Bounds on the charge gap of borole in the Pariser–Parr–Pople model

The molecule is C₄H₅B, with the SMILES B1C=CC=C1. Its five heavy atoms, numbered in that order, have one π orbital each, and the five bonds are 1–2–3–4–5 and 1–5. The Hamiltonian is H = −t Σ hᵢⱼ + Σ εᵢnᵢ + U Σ nᵢ↑nᵢ↓ + Σ Vᵢⱼ(nᵢ − zᵢ)(nⱼ − zⱼ), where hᵢⱼ = Σσ (c†ᵢσ cⱼσ + h.c.) hops along a bond. Here t = 2.4 eV and U = 8 eV. The site energy εᵢ is 7 eV on boron 1, and 0 elsewhere. The core charge zᵢ is 0 on atom 1, and 1 elsewhere. The geometry is idealized as flat, with bonds of 1.4 Å and regular rings. The last sum has each pair of atoms once. At r Å apart, Vᵢⱼ is the screened form U/(2√(1 + 0.6117r²)) rounded to 0.01 eV, which at the shortest distances gives 2.70 eV at 1.40 Å and 1.97 eV at 2.265 Å.

E(N) is the lowest energy of this finite lattice model with N π electrons and any spin. We bound Δ = E(5) + E(3) − 2E(4), the model's ionization energy less its electron affinity.

Bounds are rounded outwards (lower ones down, upper ones up). Differences and percentages come from the printed numbers.

The Hückel levels are −4.210, −1.483, 0.356, 3.883 and 8.454 eV, so four free electrons close a shell below a gap of 1.839 eV. Atom by atom, the frontier orbitals are (0, 0.60, 0.37, −0.37, −0.60) at −1.483 eV and (0.36, 0.50, −0.43, −0.43, 0.50) at 0.356 eV. The interaction alone is least for occupations such as 10110, 11110 and 11111, with 3, 4 and 5 electrons.

energy | N = 3 | N = 4 | N = 5 | second difference
free electrons | −9.903 | −11.386 | −11.030 | 1.839
least interaction energy | −3.43 | −2.7 | 0 | 1.97
best determinant found (upper bounds) | −7.820 | −7.150 | −2.082 | 4.398
numerical eigenvector (upper bounds) | −8.318 | −7.810 | −2.863 | 4.439

The numerical eigenvectors have spins 1/2, 0 and 1/2. To prove Δ > 0, lower bounds on E(3) and E(5) must add up to more than 2×(−7.810) = −15.620 eV. For each N we minimize ⟨H⟩ over moments for which ⟨A†B⟩ is a positive semidefinite matrix and ⟨A†(Σnᵢ − N)⟩ = 0, averaging over the symmetry (2↔5, 3↔4), and verify the dual solution in interval arithmetic. For N = 3 and 5 every multiplet has a member with total Sᶻ = ½, so that is fixed too. Operators that lead to an impossible sector are set to annihilate the state. Rung 0 draws A and B from 1, cᵢσ, nᵢ, nᵢ↑nᵢ↓, cᵢ↑cᵢ↓ and the spins Sᵢ, and each later rung adds a family, all together with adjoints, spin-rotated images and i ↔ j.

rung | added | most moments | seconds | E(3) ≥ | E(4) ≥ | E(5) ≥ | Δ ≥ | Δ ≤
0 | – | 81 | 0.3 | −10.455 | −11.555 | −7.050 | −1.885 | 11.929
1 | nᵢ↓cᵢ↑ on the 5 atoms | 113 | 0.2 | −9.213 | −9.004 | −3.913 | 2.494 | 6.827
2 | c†c and cc on all 10 pairs (the D, Q and G conditions) | 319 | 1.4 | −8.319 | −7.883 | −2.945 | 4.356 | 4.585
3 | Sᶻᵢcⱼ↑ + S⁻ᵢcⱼ↓ on the 5 bonds | 387 | 1.8 | −8.319 | −7.862 | −2.936 | 4.365 | 4.543
4 | nᵢcⱼ↑ on the 5 bonds | 510 | 2.6 | −8.319 | −7.845 | −2.926 | 4.375 | 4.509
5 | c†ⱼ↓cᵢ↑cᵢ↓ on the 5 bonds | 668 | 3.8 | −8.319 | −7.830 | −2.903 | 4.398 | 4.479
6 | Sᶻᵢcₖ↑ + S⁻ᵢcₖ↓ on the 5 pairs i, k two bonds apart | 832 | 7.7 | −8.319 | −7.821 | −2.884 | 4.417 | 4.461
7 | the spin-½ parts of c†cc, one factor per atom, on the 5 connected triples | 1275 | 36 | −8.319 | −7.811 | −2.867 | 4.434 | 4.441

Rung 1 is the first to prove Δ > 0. By the last, four electrons are favoured over both 3 and 5 for every chemical potential between −7.810 + 8.319 = 0.509 and −2.867 + 7.810 = 4.943 eV. From rung 1 on, the interaction provably widens the free gap of 1.839 eV. Rung 6 shows that the determinants' 4.398 eV is too low. The last brackets on the three energies are 0.001, 0.001 and 0.004 eV wide, which makes that on Δ 0.007 eV wide, or 0.16% of the trial states' |Δ|.

Rung 7 gives these bounds when it is told less about the sector.

rung 7 with | E(3) ≥ | E(4) ≥ | E(5) ≥ | Δ ≥ | Δ ≤
no condition on Sᶻ | −8.319 | −7.811 | −2.875 | 4.426 | 4.441
only ⟨Σnᵢ⟩ = N | −8.319 | −7.811 | −2.875 | 4.426 | 4.441

These are some of the last rung's uncertified moments, with the symmetry-averaged trial states' in brackets.

moment | N = 3 | N = 4 | N = 5
⟨n₁⟩ | 0.137 (0.137) | 0.170 (0.170) | 0.561 (0.560)
⟨n₂⟩ | 0.734 (0.734) | 0.978 (0.978) | 1.135 (1.135)
⟨n₃⟩ | 0.698 (0.698) | 0.937 (0.937) | 1.085 (1.085)
Σ⟨nᵢ↑nᵢ↓⟩ | 0.243 (0.243) | 0.475 (0.475) | 0.946 (0.949)